16 spin-polarized electrons on Haldane's sphere at 2l = 19 with Coulomb repulsion in graphene's n = 1 level

N = 16 spin-polarized electrons share the 20 orbitals of one Landau level on a sphere, a finite shell with l = 19/2. That is one flux quantum below the value 2l = (5/4) N of the conjugate Laughlin ν = 4/5 state. With n_m the number of pairs of angular momentum 2l − m (m odd), and Haldane's pseudopotentials V_m as coefficients,
H = 0.5466 n₁ + 0.3354 n₃ + 0.2639 n₅ + 0.2293 n₇ + 0.2086 n₉ + 0.1952 n₁₁ + 0.1863 n₁₃ + 0.1805 n₁₅ + 0.177 n₁₇ + 0.1756 n₁₉.
These are the rounded values for 1/r (in units of e²/εℓ) in graphene's n = 1 level (equal parts of n = 0 and n = 1), with r the chord in magnetic lengths ℓ and radius √9. There is no neutralizing background. Bound the ground-state energy E.

After allowing for any numerical error, bounds are rounded outwards (lower ones down, upper ones up), and the certificate's constant down. Gaps come from the printed numbers, and the shares of the excess are rounded to sum to 100%.

The 10 numbers n_m ≥ 0 sum to 120. Spread evenly over the pair states they give 36.3057, the mean energy of all 4,845 states. The occupations 01111111100111111110 of the L_z orbitals give E ≤ 35.9545. An unrestricted determinant (0.1 s) gives E ≤ 35.8541. The best vector in 177 occupation states (50 ms) gives E ≤ 35.8192. Gaps to the best upper bound are given as shares of the 0.4865 gained below that mean.

Minimizing ⟨H⟩ over mean n_m, under conditions that every state obeys, bounds E from below. The rank-k density multipole has the square G_k = 16 + 2 Σ R_k(m) n_m ≥ 0, where the 6j symbol in R_k(m) = 20(−1)^m{19/2 19/2 19−m; 19/2 19/2 k} makes it a polynomial in x = (19 − m)(20 − m)/199.5 − 1: R₁ = x, R₂ = (399 x² + 2 x − 133)/264. The four holes form h_m = n_m − (3/5) w_m ≥ 0 pairs in a channel of w_m states, so n₁ ≥ 111/5, n₃ ≥ 99/5, n₅ ≥ 87/5 and so on.
With G₁ alone, the minimum 29.8380 has n₅ = 604/9 and n₇ = 476/9, where R₁ ≈ 0.053, −0.218 and G₁ = 0. Dually, with rounded multipliers, every V_m ≥ 0.2571 + 0.1278 R₁, and Σ R_k n_m ≥ −8, so E ≥ 120·0.2571 − 8·0.1278 ≥ 29.8296.
With G₁ and G₂ alone, the minimum 32.7028 has n₃ ≈ 49.21, n₅ ≈ 42.66 and n₁₉ ≈ 28.13, where R₂ ≈ −0.301, −0.499, 1.000 and G₁ = G₂ = 0. Dually, again with rounded multipliers, every V_m ≥ 0.2895 + 0.1849 R₁ + 0.0709 R₂, so E ≥ 120·0.2895 − 8·0.2558 ≥ 32.6936.
With G₁, …, G₃ alone, the minimum 34.6529 has n₁ ≈ 10.06, n₃ ≈ 54.80, n₉ = 61/87 and n₁₁ ≈ 54.43, where R₃ ≈ −0.144, −0.439, 0.453, 0.316 and G₁ = G₂ = G₃ = 0.
With G₁, …, G₄ alone, the minimum 35.2007 has n₁ ≈ 15.64, n₃ ≈ 41.15, n₇ ≈ 1.42, n₉ ≈ 50.74 and n₁₉ ≈ 11.05, where R₄ ≈ −0.403, −0.084, 0.230, −0.189, 1.000 and G₁ = G₂ = G₃ = G₄ = 0.
Each row gives the bound, and the multipole that its minimum violates most, both from unrounded n_m.
conditions | E ≥ | gap | worst multipole | time
G_k, k ≤ 1 | 29.8380 | 1229% | G₂ = −97 | <1 ms
G_k, k ≤ 2 | 32.7028 | 641% | G₃ = −91 | <1 ms
G_k, k ≤ 3 | 34.6529 | 240% | G₄ = −49 | <1 ms
G_k, k ≤ 4 | 35.2007 | 127% | G₁₁ = −50 | 1 ms
G_k, k ≤ 5 | 35.2779 | 111% | G₈ = −35 | 2 ms
G_k, k ≤ 6 | 35.2779 | 111% | G₈ = −35 | 2 ms
G_k, k ≤ 8 | 35.2818 | 110% | G₉ = −38 | 2 ms
G_k, k ≤ 10 | 35.3395 | 99% | G₁₁ = −7.8 | 3 ms
G_k, k ≤ 12 | 35.3679 | 93% | all ≥ 0 | 4 ms
all G_k, holes | 35.8041 | 3.1% | all ≥ 0 | 6 ms
Onsager's choice, subtracting the potential's own multipole expansion, gives 35.3157 (gap 103%).

A rounded certificate for the full linear program subtracts
0.04489 G₁ + 0.2336 h₁ + 0.0539 h₃ + 0.0103 h₅ + 0.0037 h₁₁ + 0.0083 h₁₃ + 0.0124 h₁₅ + 0.0152 h₁₇ + 0.0165 h₁₉
from H, leaving the constant 5.9390600 and pair energies ≥ 0.2488714. So E ≥ 120·0.2488714 + 5.9390600 ≥ 35.8036. The best trial state's excess of 0.0156 over that sits, by unrounded values, in h₅ (47%), G₁ (17%), h₁₁ (16%), h₁₃ (10%) and h₁₅ (4%), with the other 6% in smaller terms. The unrounded certificate, which isn't printed, proves the stronger 35.8041.

For cubic O, O†O + OO† has no three-body part, so it constrains the n_m too. Its positivity for O = a†a†a† (T1: 24 blocks up to 3×3, 40 ms) leaves the bound as it is. Adding O = a†a†a (T2: 28 blocks up to 10×10, 0.1 s) gives 35.8113 (gap 1.6%). In all, 35.8113 ≤ E ≤ 35.8192, with the lower bound from the run with T2, whose own certificate isn't printed.

The mean n_m at each optimum, and the structure factor from all the unrounded n_m (uncertified):
m | x | spread evenly | linear program | + T1, T2 | best trial
1 | 0.71 | 23.37 | 22.20 | 22.20 | 22.20
3 | 0.36 | 20.84 | 19.80 | 19.80 | 19.81
5 | 0.05 | 18.32 | 17.40 | 17.65 | 18.10
7 | −0.22 | 15.79 | 18.00 | 18.44 | 17.55
9 | −0.45 | 13.26 | 15.60 | 13.90 | 14.42
11 | −0.64 | 10.74 | 10.20 | 11.00 | 10.88
13 | −0.79 | 8.21 | 7.80 | 8.02 | 7.99
15 | −0.90 | 5.68 | 5.40 | 5.40 | 5.45
17 | −0.97 | 3.16 | 3.00 | 3.00 | 3.01
19 | −1.00 | 0.63 | 0.60 | 0.60 | 0.60
G_k/16 for k = 1, …, 12, linear program: 0, 0.01, 0.53, 0.27, 0.05, 0.33, 0.35, 0.16, 0.22, 0.29, 0.25, 0.29.
+ T1, T2: 0.00, 0.04, 0.48, 0.28, 0.12, 0.25, 0.34, 0.26, 0.16, 0.24, 0.34, 0.29.
Best trial: 0.004, 0.05, 0.46, 0.27, 0.14, 0.27, 0.30, 0.24, 0.23, 0.26, 0.27, 0.26.

Adding ⟨H⟩ ≤ 35.8192 and extremizing each quantity proves that every ground state has 22.20 ≤ ⟨n₁⟩ ≤ 22.25, 19.80 ≤ ⟨n₃⟩ ≤ 20.03, 6.17 ≤ ⟨G₃⟩ ≤ 7.91 and G₁ ≤ 0.128. As L(L + 1) = 99.75 G₁, its angular momentum is L ≤ 3, out of a possible 32.